Four electrons in a triple well, in one dimension

Four electrons (ħ = m = 1) move in the continuum on the whole line, in the potential v(x) = −6.5 exp(−(x + 2)²/0.5625) − 6 exp(−x²/0.5625) − 6 exp(−(x − 2)²/0.5625). They have the softened Coulomb repulsion w(r) = 0.5/√(r² + 0.25). E is the lowest singlet, and E′ the lowest triplet.

Bounds, including those on v, orbital energies and Onsager's cost, are rounded outwards (lower ones down, upper ones up). Gaps and the percentage recovered come from the printed numbers.

Cutting the line at ±7 with Neumann conditions can only lower E, and v ≥ −0.001 outside. With one, two, three or four electrons out there, their repulsion dropped and the rest bounded as below, the energy is at least −12.275 − 0.001 = −12.276, −8.593 − 2 × 0.001 = −8.595, −4.526 − 3 × 0.001 = −4.529 or −4 × 0.001 = −0.004. So a lower bound for |x| < 7 holds on the whole line, up to −12.276.

Inside the cuts, orbitals 1 to 5 have energies of at least −4.526, −4.214, −3.956, −1.675, −1.036. Dropping w gives E ≥ −2 × 4.526 − 2 × 4.214 = −17.480.

Onsager: w is positive definite, so the four electrons with countercharges 1.5, 0.9 and 1.1 at −2, 0 and 2 have energy ≥ 0, self-terms included. In place of their repulsion, v gains 1.5w(|x + 2|) + 0.9w(|x|) + 1.1w(|x − 2|), at a cost of ½(4 + 1.5² + 0.9² + 1.1²)w(0) + 2.34w(2) + 1.65w(4) ≤ 4.908. The new levels inside the cuts give E ≥ −2 × 2.967 − 2 × 2.808 − 4.908 = −16.458, recovering 53% of w's effect (about 1.94).

A preliminary trial state gives E ≤ −15.53. Bazley's inequality w ≥ P[P(w + c)⁻¹P]⁻¹P − c holds for any projection P and shift c > 0. If P keeps the orbital products with energy under the cutoff −15.53 + 6c, all others stay at or above −15.53, and a finite matrix gives the bound. Projected singly, the pairs in the orbitals (1,1,2,2), even or odd under exchange, would trade means for harmonic means:
pair | number | ⟨w⟩ | 1/⟨1/(w + 0.1)⟩ − 0.1
(1,1) even | 1 | 0.663 | 0.542
(1,2) odd | 3 | 0.269 − 0.067 ≈ 0.202 | 0.181
(1,2) even | 1 | 0.269 + 0.067 ≈ 0.336 | 0.228
(2,2) even | 1 | 0.471 | 0.343
First order is about −17.480 + 0.663 + 3 × 0.202 + 0.336 + 0.471 ≈ −15.404. The cutoff −14.93 keeps seven singlets and gives −15.616. The best trial state's main configurations in the first eight orbitals have these uncertified weights.
orbitals | energy | in that matrix's lowest state | in the best trial state
(1,1,2,2) | −2 × 4.526 − 2 × 4.214 = −17.480 | 0.8634 | 0.8593
(1,1,2,3) | −2 × 4.526 − 4.214 − 3.956 = −17.222 | 0.0716 | 0.0722
(1,1,3,3) | −2 × 4.526 − 2 × 3.956 = −16.964 | 0.0583 | 0.0598
(1,2,3,3) | −4.526 − 4.214 − 2 × 3.956 = −16.652 | 0.0053 | 0.0047
(2,2,3,3) | −2 × 4.214 − 2 × 3.956 = −16.340 | 0.0010 | 0.0011
(1,1,3,4) | −2 × 4.526 − 3.956 − 1.675 = −14.683 | left out | 0.0004
(1,2,2,5) | −4.526 − 2 × 4.214 − 1.036 = −13.990 | left out | 0.0003
all others | – | 0.0004 | 0.0022

Rayleigh–Ritz with walls at ±7 gives upper bounds, and gaps are relative to w's effect, 1.94.
c | cutoff | Neumann states | lower | upper | gap | time
0.1 | −14.93 | 7 | −15.616 | −15.529 | 4.5% | 40 ms
0.3 | −13.73 | 17 | −15.584 | −15.533 | 2.6% | 50 ms
0.5 | −12.53 | 41 | −15.571 | −15.536 | 1.8% | 70 ms
1 | −9.53 | 165 | −15.5498 | −15.5401 | 0.50% | 0.13 s
1.5 | −6.53 | 549 | −15.5450 | −15.5408 | 0.22% | 0.40 s
2 | −3.53 | 1351 | −15.5431 | −15.5410 | 0.11% | 1.4 s
At the fixed cutoff −6.53, c = 0.075 gives −15.5552, c = 0.75 gives −15.5474, c = 1.5 gives −15.5450 and c = 1.65 gives only the omitted states' −6.53 − 6 × 1.65 = −16.43. Altogether −15.5431 ≤ E ≤ −15.5410.

The same method encloses the other states.
state | bound without w (inside the cuts) | main orbitals and weight | lower | upper | minus E
lowest triplet | −17.222 | (1,1,2,3), 99% | −15.3994 | −15.3956 | [0.1416, 0.1475]
lowest quintet | −14.371 | (1,2,3,4), 99% | −12.7375 | −12.7362 | [2.8035, 2.8069]
The ratio of the quintet's excitation energy to the triplet's lies in [19.00, 19.83].

Other repulsions give:
w | E | E′ − E
0.05/√(r² + 0.25) | [−17.27314, −17.27303] | [0.23723, 0.23743]
0.125/√(r² + 0.25) | [−16.97410, −16.97359] | [0.21254, 0.21346]
0.25/√(r² + 0.25) | [−16.4891, −16.4874] | [0.1823, 0.1854]
0.75/√(r² + 0.25) | [−14.627, −14.612] | [0.105, 0.134]